Intermediate Hamiltonians for the field of a Gaussian charge

In the continuum in three dimensions, H = −½∇² + V(r) in atomic units, with V(r) = −erf(0.02r)/r. Bound the lowest level E with ℓ = 2 and with ℓ = 3, by splitting off a solvable Coulomb Hamiltonian H₀ and projecting the rest on N functions. Errors, in brackets, are relative to the binding energy.

Bounds are rounded outwards (lower ones down, upper ones up), and the Sturmians' κ and Z in the safe direction. Errors come from the printed numbers.

Write H = H₀ + W with W > 0. By Cauchy–Schwarz, W ≥ Σ|i⟩(B⁻¹)ᵢⱼ⟨j| for any N functions, where Bᵢⱼ = ⟨i|1/W|j⟩. Bazley takes H₀'s lowest eigenstates, so the levels are bounded below by those of an N×N matrix, but capped at the first level of H₀ that is left out. Ritz's upper bound uses ⟨i|W|j⟩ in place of B⁻¹. Integrals and eigenvalues are enclosed in interval arithmetic, and errors are measured from the middle of a validated node count's interval. The tables give that matrix's lowest eigenvalue, the cap, and the resulting bounds.

For ℓ = 2, −0.0149437017 < E < −0.0149437016, and the next level is between −0.01169281 and −0.01169280. The base potential −1.05/r leaves W = 1.05/r − erf(0.02r)/r. H₀'s levels begin −49/800, −441/12800 and −0.02205, and its first two reduced radial functions are r³e^(−7r/20) and (1 − 7r/80)r³e^(−21r/80). In the first, ⟨1/W⟩ ≈ 12.68515, whose inverse 0.0788323 replaces ⟨W⟩ ≈ 0.100269. For N = 2, with normalized functions, B ≈ [[12.68515, −5.981072], [−5.981072, 36.39142]] and B⁻¹ ≈ [[0.0854545, 0.0140448], [0.0140448, 0.0297873]].
N | matrix's lowest | cap | lower | Ritz | lower, next level
1 | 0.01758 | −441/12800 | −0.0345 (131%) | 0.0391 (362%) | −0.0345 (195%)
2 | −0.01037 | −0.02205 | −0.0221 (48%) | −0.0065 (57%) | −0.0221 (89%)
3 | −0.0148780 | −49/3200 | −0.01532 (2.5%) | −0.01396 (6.6%) | −0.0154 (32%)
4 | −0.014944392 | −9/800 | −0.01494440 (0.0047%) | −0.01494303 (0.0045%) | −0.01188 (1.6%)
6 | −0.014943906 | −49/7200 | −0.01494391 (0.0014%) | −0.014943631 (0.00047%) | −0.0116989 (0.052%)
The cap sets the lower bound on E at N = 1, 2 and 3.

The deeper base −1.4/r, tuned for N = 6, has the levels −49/450, −49/800 and −0.0392. In its lowest state, ⟨1/W⟩ ≈ 6.22167, whose inverse 0.160729 replaces ⟨W⟩ ≈ 0.195401. For N = 2, with normalized functions, B ≈ [[6.22167, −2.43377], [−2.43377, 14.6816]] and B⁻¹ ≈ [[0.171874, 0.0284915], [0.0284915, 0.0728355]].
N | matrix's lowest | cap | lower | Ritz | lower, next level
1 | 0.05184 | −49/800 | −0.0613 (310%) | 0.087 (682%) | −0.0613 (424%)
2 | −0.00108 | −0.0392 | −0.0392 (162%) | 0.0045 (130%) | −0.0392 (235%)
3 | −0.01217 | −49/1800 | −0.0273 (83%) | −0.0106 (29%) | −0.0273 (133%)
4 | −0.014705 | −0.02 | −0.0200 (34%) | −0.01438 (3.8%) | −0.0200 (71%)
6 | −0.0149437408 | −49/4050 | −0.014943741 (0.00026%) | −0.01494359 (0.00075%) | −0.01210 (3.5%)
The cap sets the lower bound on E at N = 1, 2, 3 and 4.

Bound Coulomb states are not complete, but the Sturmians Sₙ, which are r³ e^(−κr) times Laguerre polynomials orthonormal in the weight 1/r, are. With a base −Z/r, they make H₀ + ½κ² diagonal, with entries κ(n + 3) − Z for n = 0, 1, …. Projecting W on Sₙ/r then proves E ≥ −½κ² if that diagonal plus B⁻¹ is positive, and no omitted entry is negative. Any Z ≥ 1 keeps W positive, and Z is taken about as large as the omitted entries allow. The Ritz column uses its own κ, at which −½κ² is its result, with a safety margin of 0.00002%. For N = 1, κ = 0.263 and Z = 1.05 give the entries −0.261 and 0.002, and B⁻¹ ≈ 0.785923 lifts the first to 0.52. For N = 2, κ = 0.21 and Z = 1.05 give the entries −0.42, −0.21 and 0. Then B ≈ [[1.390978, −0.2613019], [−0.2613019, 1.695541]], and the sum [[0.320352, 0.114097], [0.114097, 0.397366]] has determinant 0.11.
N | κ | Z | lower | Sturmian Ritz | time
1 | 0.263 | 1.05 | −0.0346 (132%) | −0.0103 (31%) | 0.1 s
2 | 0.21 | 1.05 | −0.0221 (48%) | −0.0134 (10%) | 0.4 s
3 | 0.175 | 1.05 | −0.01532 (2.5%) | −0.01463 (2.1%) | 0.7 s
4 | 0.17288056 | 1.21 | −0.01494385 (0.00099%) | −0.014921 (0.15%) | 1 s
From below, these Sturmians don't beat the best result with six bound states.

For ℓ = 3, −0.0130576029 < E < −0.0130576027, and the next level is between −0.0101830 and −0.0101829. With the base −1.05/r, H₀'s levels begin −441/12800, −0.02205 and −49/3200, and its first two reduced radial functions are r⁴e^(−21r/80) and (1 − 21r/400)r⁴e^(−21r/100). In the first, ⟨1/W⟩ ≈ 27.5214, whose inverse 0.0363354 replaces ⟨W⟩ ≈ 0.0472681. For N = 2, with normalized functions, B ≈ [[27.5214, −15.3161], [−15.3161, 83.6776]] and B⁻¹ ≈ [[0.0404564, 0.00740501], [0.00740501, 0.0133060]].
N | matrix's lowest | cap | lower | Ritz | lower, next level
1 | 0.00188 | −0.02205 | −0.0221 (69%) | 0.0129 (199%) | −0.0221 (117%)
2 | −0.01182 | −49/3200 | −0.0154 (18%) | −0.0093 (29%) | −0.0154 (51%)
3 | −0.0131556 | −9/800 | −0.013156 (0.75%) | −0.01289 (1.3%) | −0.0113 (11%)
4 | −0.0130788 | −441/51200 | −0.013079 (0.16%) | −0.013045 (0.097%) | −0.01030 (1.1%)
6 | −0.01306161 | −0.0055125 | −0.0130617 (0.031%) | −0.0130563 (0.010%) | −0.010211 (0.28%)
The cap sets the lower bound on E at N = 1 and 2.

The deeper base −1.5/r, tuned for N = 6, has the levels −9/128, −0.045 and −1/32. In its lowest state, ⟨1/W⟩ ≈ 9.98643, whose inverse 0.100136 replaces ⟨W⟩ ≈ 0.118526. For N = 2, with normalized functions, B ≈ [[9.98643, −3.83998], [−3.83998, 21.1217]] and B⁻¹ ≈ [[0.107662, 0.0195733], [0.0195733, 0.0509031]].
N | matrix's lowest | cap | lower | Ritz | lower, next level
1 | 0.02982 | −0.045 | −0.0450 (245%) | 0.0483 (470%) | −0.0450 (342%)
2 | −0.00348 | −1/32 | −0.0313 (140%) | 0.0006 (105%) | −0.0313 (207%)
3 | −0.01127 | −9/392 | −0.0230 (76%) | −0.0101 (23%) | −0.0230 (126%)
4 | −0.012941 | −9/512 | −0.0176 (35%) | −0.01276 (2.3%) | −0.0176 (73%)
6 | −0.01305760572 | −9/800 | −0.0130576058 (0.000023%) | −0.013057591 (0.000090%) | −0.0113 (11%)
The cap sets the lower bound on E at N = 1, 2, 3 and 4.

With Sturmians, the entries are κ(n + 4) − Z. For N = 1, κ = 0.21 and Z = 1.05 give the entries −0.21 and 0, and B⁻¹ ≈ 0.618292 lifts the first to 0.41. For N = 2, κ = 0.175 and Z = 1.05 give the entries −0.35, −0.175 and 0. Then B ≈ [[1.858014, −0.5691773], [−0.5691773, 2.527802]], and the sum [[0.228083, 0.130165], [0.130165, 0.249910]] has determinant 0.040.
N | κ | Z | lower | Sturmian Ritz | time
1 | 0.21 | 1.05 | −0.0221 (69%) | −0.0098 (25%) | 0.1 s
2 | 0.175 | 1.05 | −0.0154 (18%) | −0.01219 (6.6%) | 0.4 s
3 | 0.1616091 | 1.13 | −0.0130588 (0.0092%) | −0.01294 (0.90%) | 0.7 s
4 | 0.1616033 | 1.29 | −0.01305782 (0.0017%) | −0.0130562 (0.011%) | 1.0 s
6 | 0.161602011 | 1.61 | −0.0130576050 (0.000017%) | −0.013057590 (0.000098%) | 1.8 s
From below, six Sturmians beat the best result with six bound states.